Lehmann's bounds on two ¹A₁g levels of HeH₄⁴⁺ (centred square, R = 3 bohr)

Two electrons move in the continuum around fixed nuclei: H(1), H(2), H(3) and H(4) go round a square, at a distance R from He at its centre, where R = 3. In atomic units Ĥ = h₁ + h₂ + 1/r₁₂, with h = −∇²/2 − 2/r_He − 1/r_H(1) − 1/r_H(2) − 1/r_H(3) − 1/r_H(4). Energies omit the nuclear repulsion, 4·2/3 + 4·1/4.243 + 2·1/6 ≈ 3.943. The point group is D4h, with He at (0, 0, 0) and H(1) at (3.00, 0, 0) and the others placed by symmetry. In the sector ¹A₁g (totally symmetric), the levels are E₀ ≤ E₁ ≤ …, with each multiplet counted once. Enclose the lowest few together.

Energy bounds are rounded outwards (lower ones and ρ down, upper ones up), and certified gaps are rounded up. The height above E₀ and its percentage come from the printed bounds.

The states of h below −0.77 are counted by the eigenvalues above 1 of its Birman–Schwinger kernel. Expanding that in 1925 Sturmians, with a bound on the rest, shows that eigenvalue number 31 is at most 0.985, so there are only 30: 6×a₁g + 5×eu + 2×b₁g + 3×a₂u + 2×b₂g + 2×eg + b₂u + b₁u + a₂g. Gaussian orbitals |i⟩ approximate those, and a₂u + b₁g + 2×a₁g + eu more, marked °, allow for correlation. Bounds on their residuals prove h ≥ Σ eᵢ|i⟩⟨i| − 0.77(1 − P), where P projects on all 36. These are the main ones used below, with their radius about the centre of charge, their mean inverse distance from each kind of centre (which shows where they sit) and their e:

orbital | √⟨r²⟩ | ⟨1/r_He⟩ | ⟨1/r_H(1)⟩ | e
1a₁g | 0.868 | 2.00 | 0.33 | −3.336
2a₁g | 2.80 | 0.53 | 0.41 | −1.898
3a₁g | 3.0 | 0.50 | 0.33 | −1.319
4a₁g | 4.2 | 0.38 | 0.26 | −1.092
5a₁g | 4.3 | 0.28 | 0.30 | −0.890
6a₁g | 5.3 | 0.27 | 0.21 | −0.794
7a₁g° | 2.8 | 1.83 | 0.31 | −0.577

Without repulsion a configuration has its bare energy, the sum of its e. A state with an electron outside P is only known to lie above −3.336 − 0.77 = −4.106, a ceiling on every bound from these orbitals. Bazley's projection restores part of the repulsion: by Cauchy–Schwarz, 1/r₁₂ is at least the operator that is (Q r₁₂ Q)⁻¹ on a set Q of configurations and 0 elsewhere, so that replacement lowers every level.

Alone in Q, a configuration is lifted by 1/⟨r₁₂⟩, which is less than its true ⟨1/r₁₂⟩, while the others stay at their bare energies. The lowest few are:

sector | configuration | bare | ⟨r₁₂⟩ | bare + 1/⟨r₁₂⟩ | ⟨1/r₁₂⟩
¹A₁g | (1a₁g)² | −3.336 − 3.336 = −6.672 | 1.096 | −5.76 | 1.25
¹A₁g | 1a₁g 2a₁g | −3.336 − 1.898 = −5.234 | 2.750 | −4.87 | 0.494
¹A₁g | 1a₁g 3a₁g | −3.336 − 1.319 = −4.655 | 2.925 | −4.31 | 0.465
¹A₁g | 1a₁g 4a₁g | −3.336 − 1.092 = −4.428 | 3.963 | −4.18 | 0.357
¹A₁g | 1a₁g 5a₁g | −3.336 − 0.890 = −4.226 | 4.191 | −3.99 | 0.276
¹A₁g | 1a₁g 6a₁g | −3.336 − 0.794 = −4.130 | 4.977 | −3.93 | 0.268
¹A₁g | 1a₁g 7a₁g° | −3.336 − 0.577 = −3.913 | 2.240 | −3.47 | 1.06

That projection supplies a ρ ≤ Eₙ. Take the lowest n Ritz functions ψ of K correlated Gaussians, with upper bounds λ and residuals r = (Ĥ − λ)ψ. If their matrix of (Ĥ − x)(Ĥ − ρ) has k negative eigenvalues, then at least k levels lie between x and ρ, so Eₙ₋ₖ > x. That is Lehmann's bound. Even with half its kinetic energy, h is certified to stay above −6.7. So with T the electrons' kinetic energy and any s > 0, Ĥ + c ≥ (T + s)/2 for c = 13.4 + s/2. Dividing the product by Ĥ + c gives a weighted bound, in which (ρ + c)μ takes the place of ‖r‖² when x is near λ, for a certified μ ≥ 2⟨r|(T + s)⁻¹|r⟩. For comparison, "one by one" estimates the gap from applying that to single functions from the top down, each taking as its ρ the better of the result for the level above and Bazley's bound on it.

¹A₁g has 8·9/2 (a₁g⊗a₁g) + 6·7/2 (eu⊗eu) + 3·4/2 (b₁g⊗b₁g) + 4·5/2 (a₂u⊗a₂u) + 2·3/2 (b₂g⊗b₂g) + 2·3/2 (eg⊗eg) + 1·2/2 (b₂u⊗b₂u) + 1·2/2 (b₁u⊗b₁u) + 1·2/2 (a₂g⊗a₂g) = 82 configurations. With Q made from the lowest orbitals:

orbitals | size of Q | E₀ ≥ | E₁ ≥ | E₂ ≥
1 | 1 | −5.760 | −5.234 | −4.655
3 | 2 | −5.758 | −5.234 | −4.655
4 | 4 | −5.739 | −4.839 | −4.655
5 | 5 | −5.739 | −4.838 | −4.655
8 | 8 | −5.732 | −4.837 | −4.655
12 | 13 | −5.720 | −4.831 | −4.428
17 | 23 | −5.712 | −4.818 | −4.283
30 | 54 | −5.708 | −4.817 | −4.274
32 | 61 | −5.699 | −4.816 | −4.273
36 | 82 | −5.662 | −4.799 | −4.266

Take n = 2, ρ = −4.266, s = 5 and c = 15.9. In brackets is each Ritz value's gap to its weighted lower bound, with both rounded outwards:

K | λ₀ | λ₁ | seconds
8 | −5.548 (0.539) | −4.745 (0.862) | 0.4
16 | −5.572 (0.085) | −4.766 (0.241) | 1.0
32 | −5.5766 (0.0095) | −4.771 (0.049) | 3.4
64 | −5.5771 (0.0012) | −4.7723 (0.0046) | 13
128 | −5.577159 (0.000097) | −4.77244 (0.00038) | 48
256 | −5.5771633 (0.0000092) | −4.772447 (0.000052) | 200

At K = 256, the certified gaps compare with the estimates from the matrix's diagonal alone:

level | ‖r‖²/(ρ − λ) | unweighted gap | μ(ρ + c)/(ρ − λ) | weighted gap | one by one
E₀ | 0.0685/1.3111633 ≈ 0.052 | 0.053 | 1.03×10⁻⁶·11.634/1.3111633 ≈ 9.1×10⁻⁶ | 0.0000092 | 1.4×10⁻⁵
E₁ | 0.0668/0.506447 ≈ 0.13 | 0.14 | 2.23×10⁻⁶·11.634/0.506447 ≈ 5.1×10⁻⁵ | 0.000052 | 5.1×10⁻⁵

level | leading configurations (uncertified) | best enclosure | height above E₀
E₀ | (1a₁g)² 91%, 1a₁g 2a₁g 6% | [−5.5771725, −5.5771633] | —
E₁ | 1a₁g 2a₁g 86%, 1a₁g 3a₁g 5% | [−4.772499, −4.772447] | [0.8046643, 0.8047255] (±0.0038%)